Onsager's bound for 32 ions in an anisotropic harmonic trap

32 classical point ions move in three dimensions: 20 of kind A (charge q = 1) and 12 of kind B (charge q = 2). A pair at distance r has the energy qq′/r, and the trap gives each particle q(x² + y² + 9z²)/2. Enclose the lowest energy E₀.

Bounds are rounded outwards (lower ones down, upper ones up), and the balanced spring constants down. Gaps come from the printed bounds.

Onsager's idea is to smear each charge over a ball of radius a. By Newton's theorem that can only lower the repulsions, and it adds the self-energy 3q²/(5a). The result is a charged fluid, whose energy is convex in its density, so it can't lie below the fluid's equilibrium.

The fluid. A uniform ellipsoid with charge Q = 44 cancels the trap if its semi-axes have the product 3Q/11 = 12 and its depolarizing factors are 1/11, 1/11 and 9/11. The semi-axes X, Y, Z = 4.45146, 4.45146, 0.60559 balance spring constants of 0.99999, 0.99999, 8.99994, just below the true ones, which keeps the bound valid. Its energy is 0.9Q² R_F(X², Y², Z²) = 1742.4 × 0.3252394 ≈ 566.697, with Carlson's elliptic integral.

Smearing also raises a particle's trap energy by (11/10)qa². The two costs are least at a³ = (3/11)q, when the ball has the fluid's density, and then total 0.9q²/a. The table uses the unrounded a.
kind | a | cost each | cost in all
A | 0.6485 | 1.38782 | 27.756
B | 0.8171 | 4.40605 | 52.873
Subtracting 80.629 gives E₀ ≥ 486.06.

The best of 300 numerical descents gives 486.06 ≤ E₀ ≤ 488.83. Smearing adds 4.887 to each of its second moments Σqx², which the table compares with the fluid's.
axis | fluid's edge | farthest particle | fluid's moment | crystal's | smeared crystal's
x | 4.45 | 3.60 | 174.4 | 163.2 | 168.1
y | 4.45 | 3.53 | 174.4 | 162.7 | 167.6
z | 0.61 | 0.00 | 3.227 | 0 | 4.887

Overlapping balls account for 1.0% of the gap (uncertified, from unrounded values): 18 AA pairs within 1.30, the closest at 1.08 (0.2%); 18 AB pairs within 1.47, the closest at 1.24 (0.2%) and 20 BB pairs within 1.63, the closest at 1.37 (0.6%). The rest is the smeared crystal's energy above the fluid's. Relative to the correlation energy, 77.87, by which the crystal undercuts the 566.697 of the fluid, the gap is 3.6%. Other shapes, each at its best size, do no better:
smearing | lower bound | gap
hollow spheres | 482.04 | 8.7%
Gaussian clouds | 483.33 | 7.1%
balls of one radius, 0.75 | 485.07 | 4.8%

By the virial theorem the trap holds a third of E₀, so in any ground state its energy is between 162.02 and 162.95.